Partition function of an Ising spin glass on a random graph

Spins σ = ±1 on sites a to h have H = −ΣJσσ′ over 15 bonds.
J = 1: ac, ad, ag, dh, ef, eg, eh
J = −1: bd, be, cd
J = 2: bf, fg
J = −2: ab, af, gh
Bound ln Z at kT = 2.

Bounds are rounded outwards (lower ones down, upper ones up), and the gaps between them come from the printed numbers.

As a trial state, keep only the tree ab, bd, bf, cd, eg, fg, gh. Correlations multiply along it, with t₁ = tanh(1/2) = 0.4621 and t₂ = tanh(1) = 0.7616, so the other bonds' J⟨σσ⟩ are: ac via bd, −t₁²t₂; ad via b, t₁t₂; af via b, 2t₂²; ag via bf, −t₂³; be via fg, −t₁t₂²; dh via bfg, t₁t₂³; ef via g, t₁t₂; eh via g, −t₁t₂. Gibbs–Bogoliubov adds (t₁t₂ + 2t₂² − t₁²t₂ − t₁t₂² − t₂³ + t₁t₂³)/T to 8 ln 2 + 4 ln cosh(1) + 3 ln cosh(1/2), so ln Z ≥ 8.062. Retuning the tree's correlations gives 8.384, with bd moving most, to −0.84.

If a random tree contains each bond with probability ρ, then H is the mean of tree models with couplings J/ρ, and convexity bounds ln Z from above. With the three trees
ab, ac, bf, dh, ef, fg, gh
ab, ac, af, bd, be, eh, fg
ad, af, ag, bf, cd, eg, gh
equally likely, ln Z ≤ 8 ln 2 + (19/3) ln cosh(3/2) + (2/3) ln cosh(3/4) ≤ 11.136. Weighting all spanning trees by Π|J| makes ρ = |J| times the effective resistance: it runs from about 0.33 on ag to 288/449 on gh. The unrounded values give 11.209.

Any n sites can hold Σρ ≤ n − 1, and within that limit the best ρ evens out |J|/ρ. Taking the densest part each time, and then contracting it, gives the bonds among a, b, d, e, f, g, h, with Σ|J| = 18 for six tree bonds; then ac, cd, with Σ|J| = 2 for one tree bond. So ln Z ≤ 8 ln 2 + 6 ln cosh(3/2) + ln cosh(1) ≤ 11.112, whatever the signs.

Splitting Z by the relative signs of some spins merges them into one, which feels the sum of their fields. Each line bounds one branch's ln Z with its own best ρ, after any constant ΣJσσ′/T among the merged spins.
b = g: field −a − d + 4f − 2h; 7 ln 2 + ln cosh(2) + ln cosh(3/2) + 2 ln cosh(5/4) + 2 ln cosh(1) ≤ 9.1716
b = −g: field −3a − d − 2e + 2h; 7 ln 2 + ln cosh(3/2) + 4 ln cosh(11/8) + ln cosh(1) ≤ 9.1166
b = g = e: field −a − d + 5f − h; 6 ln 2 + ln cosh(5/2) + ln cosh(3/2) + 3 ln cosh(1) ≤ 8.1293
b = g = −e: field −a − d + 3f − 3h; 6 ln 2 + 4 ln cosh(3/2) + ln cosh(1) ≤ 8.0145
b = −g = e: field −3a − d + f + 3h; −1 + 6 ln 2 + 4 ln cosh(3/2) + ln cosh(1) ≤ 7.0145
b = −g = −e: field −3a − d − f + h; 1 + 6 ln 2 + 2 ln cosh(3/2) + 3 ln cosh(1) ≤ 8.1712
b = g = e = c: field −2d + 5f − h; 5 ln 2 + ln cosh(5/2) + 2 ln cosh(5/4) + ln cosh(1) ≤ 6.985
b = g = e = −c: field −2a + 5f − h; 5 ln 2 + ln cosh(5/2) + ln cosh(2) + 2 ln cosh(3/4) ≤ 7.121
b = g = −e = c: field −2d + 3f − 3h; 5 ln 2 + 4 ln cosh(3/2) ≤ 6.888
b = g = −e = −c: field −2a + 3f − 3h; 5 ln 2 + 2 ln cosh(7/4) + ln cosh(3/2) + ln cosh(1) ≤ 6.929
b = −g = e = c: field −2a − 2d + f + 3h; −1 + 5 ln 2 + 4 ln cosh(3/2) ≤ 5.888
b = −g = e = −c: field −4a + f + 3h; −1 + 5 ln 2 + ln cosh(2) + 2 ln cosh(3/2) + ln cosh(1) ≤ 5.936
b = −g = −e = c: field −2a − 2d − f + h; 1 + 5 ln 2 + 3 ln cosh(4/3) + ln cosh(1) ≤ 7.022
b = −g = −e = −c: field −4a − f + h; 1 + 5 ln 2 + ln cosh(2) + ln cosh(3/2) + 2 ln cosh(3/4) ≤ 7.163
The table sums Z over these branches and those of further splits, giving each its own retuned tree for the lower bound. The spins are picked greedily for the upper bound, in an untimed search. Gaps are relative to ln Z − 8 ln 2, which by enumeration is 3.030.
spins merged | ln Z ≥ | ln Z ≤ | gap | time
bg | 8.440 | 9.838 | 46% | 0.1 s
bge | 8.489 | 9.312 | 27% | 0.1 s
bgec | 8.538 | 8.919 | 13% | 0.2 s
bgeca | 8.548 | 8.711 | 5.4% | 0.2 s

Of seven rings of 3 bonds, acd, afg, bef and egh are frustrated; of ten rings of 4 bonds, abdc, abef, abfg, adhg, afeg, begf and efgh are frustrated. Enumeration gives the levels −12 (×8), −8 (×26), −6 (×14), −4 (×32), … and ln Z = 8.575. Bethe's choice ρ = 1 gives 8.915, which the bounds already show to be too high. At other temperatures, without branching, ln Z is bounded as follows.
T | tree ≥ | exact | reweighted ≤
8 | 5.71 | 5.78 | 5.99
4 | 6.27 | 6.44 | 7.22
1 | 14.10 | 14.14 | 20.73
1/2 | 26.07 | 26.08 | 40.70